Certified correlations of the spin-(1, ½) Heisenberg chain with three-site exchange

Each cell n ∈ ℤ has spins aₙ and bₙ of lengths 1 and ½ (ħ = 1), and

H = Σₙ [aₙ·bₙ + bₙ·aₙ₊₁ + 0.25 {bₙ·aₙ₊₁, aₙ₊₁·bₙ₊₁}],

where braces are an anticommutator. Bound the mean of O = aₙ·aₙ₊₁, averaged over n, in every ground state, and then other correlations.

Bounds are rounded outwards (lower ones down, upper ones up). Widths come from the printed bounds.

The spectrum of O runs from −2 to 1. A matrix-product state of bond dimension χ = 48 has energy at most U = −1.2365 per cell. A ground state of H is a trial state for H + tΣₙO, so if that operator's energy is at least L(t), then t⟨O⟩ ≥ L(t) − U.

For t = 0.25, that operator is the sum of the translates of

K = 0.25 a₁·b₁ + 0.75 a₂·b₂ + 0.75 b₁·a₂ + 0.25 b₂·a₃ + 0.25 {b₁·a₂, a₂·b₂} + 0.125 a₁·a₂ + 0.125 a₂·a₃.

The lowest sectors of K begin at −1.125 for total spin 0, −1.2671 for 1 and −1.038 for 2. So ⟨O⟩ ≥ (−1.268 + 1.2365)/0.25 ≥ −0.126.

For t = −1, take

K = 0.25 a₁·b₁ + 0.75 a₂·b₂ + 0.75 b₁·a₂ + 0.25 b₂·a₃ + 0.25 {b₁·a₂, a₂·b₂} − 0.5 a₁·a₂ − 0.5 a₂·a₃.

The lowest sectors of K begin at −1.647 for total spin 1, −2.217 for 2 and −1.570 for 3. So ⟨O⟩ ≤ (−2.217 + 1.2365)/(−1) ≤ 0.981.

Averaged over translations, any state's density matrix on the consecutive sites b₁, a₂, b₂, a₃, b₃, a₄, b₄, a₅, b₅ (written b₁…b₅) has equal marginals on its first and last seven spins. Minimizing the energy over all such matrices, at round values of t picked with hindsight from the optimization below, gives:

t | L(t) | ⟨O⟩
−0.5 | −1.695 | ≤ 0.917
−0.2 | −1.4172 | ≤ 0.904
−0.1 | −1.3269 | ≤ 0.904
0.05 | −1.1946 | ≥ 0.838
0.1 | −1.1516 | ≥ 0.849
0.2 | −1.1567 | ≥ 0.399

With t optimized for each side, and shown rounded, the interval closes as follows. Each row rests on separate certificates, which are not printed. At infinite t, H drops out, which leaves a bound on O alone, such as an end of its spectrum. Widths are fractions of the operator's spectral range.

best cluster tried of each length, by L(0) | L(0) | best t (lower, upper) | ⟨O⟩ | width | time
a₁…b₂ | −1.297 | 0.08842, −∞ | 0.261 to 1 | 25% | 0.06 s
a₁…a₃ | −1.253 | 0.0974, −0.86 | 0.683 to 0.974 | 9.7% | 0.09 s
a₁…b₃ | −1.251 | 0.11444, −0.56 | 0.759 to 0.959 | 6.7% | 0.1 s
a₁…a₄ | −1.2406 | 0.119, −0.25 | 0.833 to 0.919 | 2.9% | 0.2 s
a₁…b₄ | −1.2406 | 0.128, −0.25 | 0.836 to 0.919 | 2.8% | 0.5 s
b₁…b₅ | −1.2382 | 0.108, −0.14 | 0.849 to 0.903 | 1.8% | 3 s

Without any U, b₁…b₅ allows −1.501 to 1; with U = −0.87499 (χ = 1), −0.922 to 1; with U = −1.222 (χ = 2), 0.737 to 0.945; with U = −1.23557 (χ = 4), 0.841 to 0.908.

The same method bounds other means. The last two columns, from the density matrix that gives L(0) and from the trial state, are uncertified.

operator | spectral range | proved on b₁…b₅ | width | at L(0) | trial state
aₙ·bₙ | 1.5 | −0.766 to −0.664 | 6.8% | −0.717 | −0.718
{bₙ·aₙ₊₁, aₙ₊₁·bₙ₊₁} | 3 | 0.720 to 0.838 | 3.9% | 0.783 | 0.795
aₙ·aₙ₊₁ | 3 | 0.849 to 0.903 | 1.8% | 0.878 | 0.873
bₙ·bₙ₊₁ | 1 | 0.183 to 0.207 | 2.4% | 0.196 | 0.192
aₙ·bₙ₊₁ | 1.5 | −0.406 to −0.318 | 5.9% | −0.363 | −0.352
aₙ·aₙ₊₂ | 3 | 0.712 to 0.815 | 3.4% | 0.768 | 0.735
bₙ·bₙ₊₂ | 1 | 0.116 to 0.166 | 5.0% | 0.143 | 0.129
aₙ·bₙ₊₂ | 1.5 | −0.390 to −0.257 | 8.9% | −0.331 | −0.286
aₙ·aₙ₊₃ | 3 | 0.658 to 0.872 | 7.1% | 0.793 | 0.688

These averages over n have consequences. The spins aₙ and bₙ are entangled for at least some n, as −0.664 < −0.5, the limit for separable states.